Exactly solvable pieces for the spin-1 Heisenberg model on the anisotropic triangular lattice, J = (1/4, −1)

Spins 1 sit on the infinite anisotropic triangular lattice. Its 2D cell has one site (A), and A(0,1) is A shifted by (0,1) cells. Each cell's three bonds form two symmetry classes:
class 1, J₁ = 1/4: A–A(0,1), A–A(1,−1) (making a connected net)
class 2, J₂ = −1: A–A(1,0) (making chains)
H = Σ J Sᵢ·Sⱼ counts each bond once, with ħ = 1. Bound the ground-state energy per site, e.

Decimal bounds are rounded outwards (lower ones down, upper ones up). Gaps and percentages come from the printed numbers.

Let cₖ be the mean of ⟨S·S⟩ over class k. The classes have 2 and 1 bonds per site, so e = (1/2)c₁ − c₂. An operator inequality on a small piece, averaged over its symmetry copies, constrains c₁ and c₂ in any state. Minimizing e under such constraints gives a lower bound. A piece's sites are numbered as listed, and a sum of spins shares its letter with its quantum number.

Single bonds allow −2 ≤ c₁, c₂ ≤ 1, so e ≥ −2, with the optimum c = (−2, 1).

Stars.
(a) On the four-arm star {A, A(0,1), A(0,−1), A(1,−1), A(−1,1)}, K = S₂+S₃+S₄+S₅ and T = S₁+K give S₁·K = (1/2)T(T+1) − (1/2)K(K+1) − 1, with minimum −5 at (K, T) = (4, 3) (next −4 at (3, 2), then −3 at (2, 1)). Its four bonds of class 1 give 4c₁ ≥ −5, which the last optimum's −8 violates.
By c₂ ≤ 1 and (a), e = (−c₂) + (1/8)(4c₁) ≥ −1 − 5/8 = −13/8, now at c = (−5/4, 1).

Simplices gain nothing, as c = (−5/4, 1) still satisfies the one inequality kept for these pieces: 2c₁ + c₂ ≥ −3, from equal weights on the triangle {A, A(1,0), A(0,1)}.

Complete multipartite pieces.
(b) On the square {A, A(1,0), A(0,1), A(1,−1)} (opposite corners first), K = S₁+S₂, L = S₃+S₄ and T = K+L give K·L = (1/2)T(T+1) − (1/2)L(L+1) − (1/2)K(K+1), with minimum −6 at (K, L, T) = (2, 2, 0) (next −5 at (2, 2, 1)). Its four bonds of class 1 give 4c₁ ≥ −6, which the last optimum's −5 satisfies.
They gain nothing, as c = (−5/4, 1) still satisfies both inequalities kept for these pieces. The other is 2c₁ + 2c₂ ≥ −6, from equal weights on the square {A, A(0,1), A(1,0), A(−1,1)} (opposite corners first).

Pieces with weighted inner bonds.
(c) On the bow tie {A, A(0,1), A(−1,1), A(0,−1), A(1,−1)}, K = S₂+S₃, L = S₄+S₅, M = K+L and T = S₁+M give 2S₁·M + S₄·S₅ + S₂·S₃ = T(T+1) − M(M+1) + (1/2)L(L+1) + (1/2)K(K+1) − 6, with minimum −8 at (K, L, M, T) = (1, 1, 2, 1), (1, 2, 3, 2) and (2, 2, 4, 3) (next −7 at (0, 1, 1, 0) and (0, 2, 2, 1)), up to swapping like groups of sites. Its bonds 1–2, 1–3, 1–4, 1–5 (class 1) and 2–3, 4–5 (class 2), counted with their weights, give 8c₁ + 2c₂ ≥ −8, which the last optimum's −8 just meets.
They gain nothing, as c = (−5/4, 1) still satisfies all 36 inequalities kept for these pieces. The others aren't listed here.

Trial states give upper bounds.
Put A up, reversing with each step along the second axis. Then 2 of 2 and 0 of 1 bonds are antiparallel, so c = (−1, 1) and e ≤ −3/2 = −1.5.
On each antiparallel bond, with i up and j down, now apply exp(−2iθ SˣᵢSʸⱼ), and write s = sin θ, u = cos θ. These gates commute, and a partner of spin S shortens a site's mean spin by u^(2S). Summing 2S over a site's partners gives m = 8. With g = uᵐ⁻¹, a gated bond's ⟨S·S⟩ is multiplied by gᵢgⱼ + s(gᵢ + gⱼ), and any other's by u^(2S) for each partner that its ends don't share:
  c₁ = −u¹⁴ − 2su⁷
  c₂ = u⁸
At s = 0.06, c ≈ (−1.09357, 0.98568) and e ≤ −1.5324.

Each row keeps the pieces above it, except in the last column. Gaps run from the exact fractions above to the −1.5324 of the gated state, relative to its magnitude.
pieces added | inequalities kept for these pieces (the strongest for each left side) | e ≥ | gap | e ≥ from these and single bonds
single bonds | 4 | −2.0000 | 31% | −2.0000
stars | 6 | −1.6250 | 6.0% | −1.6250
simplices | 1 | −1.6250 | 6.0% | −2.0000
complete multipartite pieces | 2 | −1.6250 | 6.0% | −1.7500
pieces with weighted inner bonds | 36 | −1.6250 | 6.0% | −1.6250
The last column also rests on:
  for complete multipartite pieces, e = (−c₂) + (1/8)(4c₁) ≥ −1 − 3/4 = −7/4
  for pieces with weighted inner bonds, e = (9/8)(−c₂) + (1/16)(8c₁ + 2c₂) ≥ −9/8 − 1/2 = −13/8
Of the inequalities kept in all rows together, 40 aren't printed above, as no bound in the table needs them.

So −1.6250 ≤ e ≤ −1.5324. The gated state leaves slack 0.0143 in c₂ ≤ 1 and 0.6257 in (a). Multiplied by 1 and 1/8, that is 15% and 84% of the gap of 0.0926 (99% in all, owing to rounding). With e ≤ −1.5324, single bonds and the lettered inequalities force −1.250 ≤ c₁ ≤ −1.064; c₂ ≥ 0.917. Separable pairs have c₁ ≥ −1, so there are entangled bonds in class 1.